Overlapping pair projectors on a triangle with a tail

Each site has d states, and Pᵢⱼ projects two sites on the pair state (i,j) = Σₖ|kk⟩/√d. Enclose the lowest eigenvalue E₀ of
  (a) H = −4P₁₂ − P₁₃ − 2P₂₃ − 4P₃₄, with d = 3
  (b) H = −3P₁₂ − 3P₁₃ − 3P₂₃ − 4P₃₄, with d = 3
  (c) H = −3P₁₂ − 4P₁₃ − 4P₂₃ − 3P₃₄, with d = 3
  (d) H = −2P₁₂ − 2P₁₃ − 2P₂₃ − P₃₄, with d = 3

Bounds, including intermediate ones, are rounded outwards (lower ones down, upper ones up). Percentages come from the rounded numbers as printed.

(a) Giving each term its own lowest eigenvalue, E₀ ≥ −11. Two projectors that share a site obey PP′P = P/d², so their ranges overlap by 1/d. Divide each bond's coupling into weights w for its two ends. Around one site, Σ wP is then at most the top eigenvalue of the Gram matrix with diagonal w and other entries √(ww′)/d. That matrix is diagonal plus rank one, so a number λ, no less than any w, is at least that eigenvalue if Σ w/(dλ − (d − 1)w) ≤ 1. Split −H into the left sides of
  4P₁₂ + P₂₃ ≤ 4.15, as 4/4.45 + 1/10.45 ≤ 0.9946
  P₁₃ + P₂₃ + 4P₃₄ ≤ 4.3, as 1/10.9 + 1/10.9 + 4/4.9 ≤ 0.9999
So E₀ ≥ −8.45.

For an upper bound, take 4a + b with a = (1,2)(3,4), b = (1,4)(2,3). Two such products, drawn together, form loops, and overlap by d^(loops − pairs). Pᵢⱼ multiplies that by 1 if i and j are an odd number of steps apart on a loop, by 1/d if an even number, and by 1/d² if on different loops. So
  ⟨a|H|a⟩ = −(8 + 3/9) = −25/3
  ⟨a|b⟩ = 1/3, ⟨a|H|b⟩ = −(1/3)(10 + 1/3) = −31/9
  ⟨b|H|b⟩ = −(2 + 9/9) = −3
and ⟨H⟩ = [16·(−25/3) + 8·(−31/9) − 3]/[16 + 8·(1/3) + 1] = −25/3 ≤ −8.3333.

Hence −8.45 ≤ E₀ ≤ −8.3333, a gap of 1.6% of the trial energy's depth below the spectrum's mean (at −11/9). Numerically (uncertified) E₀ ≈ −8.4233, so the upper bound has 77% of the slack.

(b) Term by term, E₀ ≥ −13. Split −H into the left sides of
  (3/2)P₁₂ + P₁₃ ≤ 1.73, as 1.5/2.19 + 1/3.19 ≤ 0.9985
  (3/2)P₁₂ + P₂₃ ≤ 1.73, as 1.5/2.19 + 1/3.19 ≤ 0.9985
  2P₁₃ + 2P₂₃ + 4P₃₄ ≤ 4.83, as 2/10.49 + 2/10.49 + 4/6.49 ≤ 0.9977
So E₀ ≥ −8.29.

For an upper bound, take 4a + b + c with a = (1,2)(3,4), b = (1,3)(2,4), c = (1,4)(2,3). So
  ⟨a|H|a⟩ = −(7 + 6/9) = −23/3
  ⟨a|b⟩ = 1/3, ⟨a|H|b⟩ = −(1/3)(10 + 3/3) = −11/3
  ⟨a|c⟩ = 1/3, ⟨a|H|c⟩ = −(1/3)(10 + 3/3) = −11/3
  ⟨b|H|b⟩ = −(3 + 10/9) = −37/9
  ⟨b|c⟩ = 1/3, ⟨b|H|c⟩ = −(1/3)(6 + 7/3) = −25/9
  ⟨c|H|c⟩ = −(3 + 10/9) = −37/9
and ⟨H⟩ = [16·(−23/3) + 8·(−11/3) + 8·(−11/3) − 37/9 + 2·(−25/9) − 37/9]/[16 + 8·(1/3) + 8·(1/3) + 1 + 2·(1/3) + 1] = −439/54 ≤ −8.1296.

Hence −8.29 ≤ E₀ ≤ −8.1296, a gap of 2.4% of the trial energy's depth below the spectrum's mean (at −13/9). Numerically E₀ ≈ −8.1300, so the lower bound has over 99% of the slack.

(c) Term by term, E₀ ≥ −14. Split −H into the left sides of
  (3/2)P₁₂ + P₁₃ ≤ 1.73, as 1.5/2.19 + 1/3.19 ≤ 0.9985
  (3/2)P₁₂ + P₂₃ ≤ 1.73, as 1.5/2.19 + 1/3.19 ≤ 0.9985
  3P₁₃ + 3P₂₃ + 3P₃₄ ≤ 5, as 3/9 + 3/9 + 3/9 = 1
So E₀ ≥ −8.46.

For an upper bound, take 2a + b + c with a = (1,2)(3,4), b = (1,3)(2,4), c = (1,4)(2,3). So
  ⟨a|H|a⟩ = −(6 + 8/9) = −62/9
  ⟨a|b⟩ = 1/3, ⟨a|H|b⟩ = −(1/3)(10 + 4/3) = −34/9
  ⟨a|c⟩ = 1/3, ⟨a|H|c⟩ = −(1/3)(10 + 4/3) = −34/9
  ⟨b|H|b⟩ = −(4 + 10/9) = −46/9
  ⟨b|c⟩ = 1/3, ⟨b|H|c⟩ = −(1/3)(8 + 6/3) = −10/3
  ⟨c|H|c⟩ = −(4 + 10/9) = −46/9
and ⟨H⟩ = [4·(−62/9) + 4·(−34/9) + 4·(−34/9) − 46/9 + 2·(−10/3) − 46/9]/[4 + 4·(1/3) + 4·(1/3) + 1 + 2·(1/3) + 1] = −8.

Hence −8.46 ≤ E₀ ≤ −8, a gap of 7.1% of the trial energy's depth below the spectrum's mean (at −14/9). Numerically E₀ ≈ −8.0000, so the lower bound has all of the slack.

(d) Term by term, E₀ ≥ −7. Split −H into the left sides of
  P₁₂ + P₁₃ ≤ 4/3, as 1/2 + 1/2 = 1
  P₁₂ + P₂₃ ≤ 4/3, as 1/2 + 1/2 = 1
  P₁₃ + P₂₃ + P₃₄ ≤ 5/3, as 1/3 + 1/3 + 1/3 = 1
So E₀ ≥ −13/3 ≥ −4.3334.

For an upper bound, take 2a + b + c with a = (1,2)(3,4), b = (1,3)(2,4), c = (1,4)(2,3). So
  ⟨a|H|a⟩ = −(3 + 4/9) = −31/9
  ⟨a|b⟩ = 1/3, ⟨a|H|b⟩ = −(1/3)(5 + 2/3) = −17/9
  ⟨a|c⟩ = 1/3, ⟨a|H|c⟩ = −(1/3)(5 + 2/3) = −17/9
  ⟨b|H|b⟩ = −(2 + 5/9) = −23/9
  ⟨b|c⟩ = 1/3, ⟨b|H|c⟩ = −(1/3)(4 + 3/3) = −5/3
  ⟨c|H|c⟩ = −(2 + 5/9) = −23/9
and ⟨H⟩ = [4·(−31/9) + 4·(−17/9) + 4·(−17/9) − 23/9 + 2·(−5/3) − 23/9]/[4 + 4·(1/3) + 4·(1/3) + 1 + 2·(1/3) + 1] = −4.

Hence −4.3334 ≤ E₀ ≤ −4, a gap of 10% of the trial energy's depth below the spectrum's mean (at −7/9). Numerically E₀ ≈ −4.0000, so the lower bound has all of the slack.